Ising model on the square lattice, with J₁, J₃, W₁, W₂ and h

The infinite square lattice consists of the integer points (x, y), with metric R² = x² + y². Each site has a spin σ = ±1, and H = Σ J σᵢσⱼ + Σ W σᵢσⱼσₖ − Σ h σᵢ, counting each pair once, with couplings labelled by symmetry class. W₁ acts on every image of the right triangle (0,0), (1,0), (0,1) (4 per site). W₂ acts on every image of the straight row (0,0), (1,0), (2,0) (2 per site).

class | R² | example | pairs per site
1 | 1 | (0,0) to (1,0) | 2
3 | 4 | (0,0) to (2,0) | 2

Bound the ground-state energy per site, E₀, for (J₁, J₃, W₁, W₂, h) = (5, −2, 2, −1, 14), (4, 1, −1, −1, 1), (6, 5, 1, 3, 3), (−10, 5, 4, −2, 15) and (4, 2, −1, −1, 10).

With spatial averages M = ⟨σ⟩, C = ⟨σᵢσⱼ⟩ and T = ⟨σᵢσⱼσₖ⟩, the energy per site is E = 2J₁C₁ + 2J₃C₃ + 4W₁T₁ + 2W₂T₂ − hM. An inequality that holds in every state of a small cluster can be averaged over all the cluster's symmetry images. That makes it a linear constraint on these moments in any configuration, periodic or not. Below, a, b, c, … are the values on a cluster's sites, in order, and brackets give the classes of their pairs. Each step adds a constraint that the last optimum violates, and minimizes E again. The steps were picked from a wider search, with the final certificate known.

For (5, −2, 2, −1, 14), E = −14M + 10C₁ − 4C₃ + 8T₁ − 2T₂. Term by term, E ≥ −38 at the moments (M, C₁, C₃, T₁, T₂) = (1, −1, 1, −1, 1).
On the pair a (0,0), b (1,0) [in class 1], L₁ = ⟨(1−a)(1−b)⟩ = 1 − 2M + C₁ ≥ 0. It was −2 at the last optimum; now linear programming gives E ≥ −24 at (0, −1, 1, −1, 1).
On the straight row a (0,0), b (1,0), c (2,0) [ac in class 3; abc in T₂], ⟨(1−a)(1+b)(1+c) + (1+a)(1+b)(1−c)⟩ = 2 + 2M − 2C₃ − 2T₂, so L₂ = 1 + M − C₃ − T₂ ≥ 0. It was −1; now E ≥ −22 at (0, −1, 1, −1, 0).
On (0,0), (1,0), (0,1), add these lines, whose means follow the arrows:
  b + c → 2M
  ab + ac → 2C₁
  2abc → 2T₁
Over 2³ states the least sum is −2, so L₃ = 1 + M + C₁ + T₁ ≥ 0. It was −1; now E ≥ −62/3 at (1/3, −1/3, 1, −1, 1/3).
On the square a (0,0), b (1,0), c (0,1), d (1,1), add:
  ab + ac + bd + cd → 4C₁
  2(abc + abd + acd + bcd) → 8T₁
Over 2⁴ states the least sum is −4, so L₄ = 1 + C₁ + 2T₁ ≥ 0. It was −4/3; now E ≥ −18 at (1, 1, 1, −1, 1).
On the sites of L₃, add:
  −(b + c) → −2M
  −(ab + ac) → −2C₁
  2abc → 2T₁
Over 2³ states the least sum is −2, so L₅ = 1 − M − C₁ + T₁ ≥ 0. It was −2; now E ≥ −16 at (1/2, 0, 1, −1/2, 1/2).
The certificate is E + 16 = (15/2)L₁ + 2L₂ + (7/2)L₄ + L₅ + 2(1 − C₃), in which no term is negative. From above, a search of periodic cells suggests σ = −1 only at (0,0), with periods (2,0), (0,2) (4-site 2×2 cell). Per cell 4 of 8 and 0 of 8 pairs are antiparallel, which matches the optimum, so E₀ = −16.
Relative to the ordering energy (a uniformly random configuration’s energy minus this one’s), 16, the gap went 138%, 50%, 38%, 29%, 13%, 0, and dropping one constraint reopens it to 88% (L₁), 6.3% (L₂), 29% (L₄) or 13% (L₅). For general couplings the multipliers are (4J₁ − 4W₁ − 6W₂ + 3h)/8 on L₁, −2W₂ on L₂, (4J₁ + 12W₁ + 2W₂ − h)/8 on L₄, (4W₁ + h − 4J₁ − 2W₂)/4 on L₅ and 2W₂ − 2J₃ on (1 − C₃). Varying J₃ alone, the proof holds for J₃ ≤ −1.

For (4, 1, −1, −1, 1), E = −M + 8C₁ + 2C₃ − 4T₁ − 2T₂. With L₁ to L₅, E ≥ −16 at (0, −1, −1, 1, 1).
On (0,0), (1,0), (2,0) [ab, bc in class 1; ac in 3], ⟨(a+b+c)²⟩ = 3 + 4C₁ + 2C₃ ≥ 1, as the sum is odd, so L₆ = 1 + 2C₁ + C₃ ≥ 0. It was −2; now E ≥ −53/5 at (1/5, −3/5, 1/5, 1, 1).
On the sites of L₃, add:
  −(b + c) → −2M
  ab + ac → 2C₁
  −2abc → −2T₁
Over 2³ states the least sum is −2, so L₇ = 1 − M + C₁ − T₁ ≥ 0. It was −4/5; now E ≥ −9 at (−1/3, −1/3, −1/3, 1, 1).
On the sites of L₄, add:
  ab + ac + bd + cd → 4C₁
  −2(abc + abd + acd + bcd) → −8T₁
Over 2⁴ states the least sum is −4, so L₈ = 1 + C₁ − 2T₁ ≥ 0. It was −4/3; now E ≥ −37/5 at (1/5, −3/5, 1/5, 1/5, 1).
On (0,0), (1,0), (2,0) [ab, bc in 1; ac in 3; abc in T₂], L₉ = ⟨(1−a)(1−b)(1−c)⟩ = 1 − 3M + 2C₁ + C₃ − T₂ ≥ 0. It was −8/5; now E ≥ −19/3 at (−1/3, −1/3, −1/3, 1/3, 1).
The certificate is E + 19/3 = L₂ + (7/3)L₆ + 2L₈ + (2/3)L₉ + (1/3)(1 − T₂). Take σ = +1 only where x − y ≡ 0 mod 3 (3-site cell). Per cell 4 of 6 and 4 of 6 pairs are antiparallel, which matches the optimum, so E₀ = −19/3.
Relative to the ordering energy, 19/3, the gap went 153%, 67%, 42%, 17%, 0, and dropping one constraint reopens it to 14% (L₂), 35% (L₆), 42% (L₈) or 17% (L₉). The simpler choice of σ = −1 only where x + y ≡ 0 mod 2 (2-site √2×√2 cell) has moments (0, −1, 1, 0, 0), so the certificate's nonzero term is 1 − T₂ = 1, and it lies (1/3)·1 = 1/3 above the lower bound.

For (6, 5, 1, 3, 3), E = −3M + 12C₁ + 10C₃ + 4T₁ + 6T₂. With L₁ to L₉, E ≥ −19 at (1/3, 0, −1, −1/2, −1).
On (0,0), (2,0) [in class 3], L₁₀ = ⟨(1−a)(1−b)⟩ = 1 − 2M + C₃ ≥ 0. It was −2/3; now E ≥ −18 at (0, 0, −1, −1/2, −1).
On the sites of L₉, L₁₁ = ⟨(1−a)(1+b)(1−c)⟩ = 1 − M − 2C₁ + C₃ + T₂ ≥ 0. It was −1; now E ≥ −47/3 at (1/3, −1/3, −1/3, −1/3, −1).
The certificate is E + 47/3 = 2L₄ + (22/3)L₆ + (1/3)L₁₀ + (7/3)L₁₁ + (11/3)(1 + T₂). Take σ = −1 only where x − y ≡ 0 mod 3 (3-site cell). Per cell 4 of 6 and 4 of 6 pairs are antiparallel, which matches the optimum, so E₀ = −47/3.
Relative to the ordering energy, 47/3, the gap went 21%, 15%, 0, and dropping one constraint reopens it to 17% (L₄), 61% (L₆) or 15% (L₁₁). Dropping just L₁₀ costs nothing. For general couplings the multipliers are 2W₁ on L₄, (J₁ + 4J₃ − W₁ − h)/3 on L₆, (J₁ − 2J₃ − W₁ + 2h)/3 on L₁₀, (4J₃ + 2W₁ − 2J₁ − h)/3 on L₁₁ and (2J₁ − 4J₃ − 2W₁ + 6W₂ + h)/3 on (1 + T₂). Varying h alone, the proof holds for 5/2 ≤ h ≤ 10.

For (−10, 5, 4, −2, 15), E = −15M − 20C₁ + 10C₃ + 16T₁ − 4T₂. With L₁ to L₁₁, E ≥ −35 at (−1, 1, −1, −1, 1).
On the sites of L₆, (a−b+c)² ≥ 1 gives L₁₂ = 1 − 2C₁ + C₃ ≥ 0. It was −2; now E ≥ −429/17 at (1/17, 5/17, −7/17, −11/17, 1).
On the sites of L₉, L₁₃ = ⟨(1+a)(1−b)(1+c)⟩ = 1 + M − 2C₁ + C₃ − T₂ ≥ 0. It was −16/17; now E ≥ −117/5 at (1/5, 1/5, −3/5, −3/5, 1/5).
On a (−1,0), b (0,0), c (1,0), d (0,1), add:
  b − (a + c) − 2d → −3M
  −(ab + bc) − 2bd → −4C₁
  ac → C₃
  2(abd + bcd) → 4T₁
  −abc → −T₂
Over 2⁴ states the least sum is −3, so L₁₄ = 3 − 3M − 4C₁ + C₃ + 4T₁ − T₂ ≥ 0. It was −8/5; now E ≥ −18 at (0, 0, −1, −1/2, 0).
On the sites of L₁₄, add:
  ac → C₃
  abd + bcd → 2T₁
Over 2⁴ states the least sum is −1, so L₁₅ = 1 + C₃ + 2T₁ ≥ 0. It was −1; now E ≥ −17 at (1/5, 1/5, −3/5, −1/5, 1/5).
On the centred square a (0,−1), b (−1,0), c (0,0), d (1,0), e (0,1), add:
  −(a + b + d + e) → −4M
  −(ac + bc + cd + ce) → −4C₁
  2(ae + bd) → 4C₃
  2(abc + acd + bce + cde) → 8T₁
Over 2⁵ states the least sum is −4, so L₁₆ = 1 − M − C₁ + C₃ + 2T₁ ≥ 0. It was −2/5; now E ≥ −49/3 at (1/3, 1/3, −1/3, 0, 1/3).
The certificate is E + 49/3 = (7/3)L₁₀ + 2L₁₂ + (5/6)L₁₃ + (19/6)L₁₄ + (5/3)L₁₆. Take σ = −1 only where 3x + 2y ≡ 0, 1, 3, 10 mod 12 (12-site cell). Per cell 8 of 24 and 16 of 24 pairs are antiparallel, which matches the optimum, so E₀ = −49/3.
Relative to the ordering energy, 49/3, the gap went 114%, 55%, 43%, 10%, 4.1%, 0, and dropping one constraint reopens it to 19% (L₁₄) or 4.1% (L₁₆). Dropping just L₁₀, L₁₂ or L₁₃ costs nothing. As C₁ = 1/3 + (1/6)L₁₀ − (1/2)L₁₂ + (1/6)L₁₃ − (1/6)L₁₄ + (1/3)L₁₆, any configuration within ε of E₀ has 1/3 − (1/4)ε ≤ C₁ ≤ 1/3 + (1/5)ε.

For (4, 2, −1, −1, 10), E = −10M + 8C₁ + 4C₃ − 4T₁ − 2T₂. With L₁ to L₁₆, E ≥ −20/3 at (1/3, −1/3, −1/3, 1/3, −1).
On the sites of L₁₄, add:
  −(a + b + c) − 2d → −5M
  2bd + ab + bc → 4C₁
  ac → C₃
  −2(abd + bcd) → −4T₁
  abc → T₂
Over 2⁴ states the least sum is −3, so L₁₇ = 3 − 5M + 4C₁ + C₃ − 4T₁ + T₂ ≥ 0. It was −8/3; now E ≥ −6 at (0, 0, −1, 1/2, 0).
On the sites of L₁₆, add:
  −(a + b + d + e) → −4M
  ac + bc + cd + ce → 4C₁
  2(ae + bd) → 4C₃
  −2(abc + acd + bce + cde) → −8T₁
Over 2⁵ states the least sum is −4, so L₁₈ = 1 − M + C₁ + C₃ − 2T₁ ≥ 0. It was −1; now E ≥ −5 at (0, −1/2, 0, 1/4, 0).
On a (0,0), b (1,0), c (2,0), d (0,1), e (1,1), add:
  −(c + d + e) → −3M
  2be + ab + bc → 4C₁
  ac → C₃
  −(abd + abe + ade + bde) − 2bce → −6T₁
  abc → T₂
Over 2⁵ states the least sum is −3, so L₁₉ = 3 − 3M + 4C₁ + C₃ − 6T₁ + T₂ ≥ 0. It was −1/2; now E ≥ −44/9 at (1/9, −1/3, −1/3, 1/9, −1/3).
The certificate is E + 44/9 = (2/9)L₆ + (22/9)L₉ + (2/9)L₁₇ + (8/9)L₁₈ + (2/9)L₁₉. Take σ = −1 only at (0,0), (2,0), (1,1), (1,2), with periods (3,0), (0,3) (9-site 3×3 cell). Per cell 12 of 18 and 12 of 18 pairs are antiparallel, which matches the optimum, so E₀ = −44/9.
Relative to the ordering energy, 44/9, the gap went 36%, 23%, 2.3%, 0, and dropping one constraint reopens it to 5.2% (L₆), 91% (L₉), 2.3% (L₁₇), 9.1% (L₁₈) or 2.3% (L₁₉). As T₁ = 1/9 + (2/9)L₆ − (1/18)L₉ + (2/9)L₁₇ − (1/9)L₁₈ − (5/18)L₁₉, any configuration within ε of E₀ has 1/9 − (5/4)ε ≤ T₁ ≤ 1/9 + ε.

The searches whose results were kept took 0.8 s.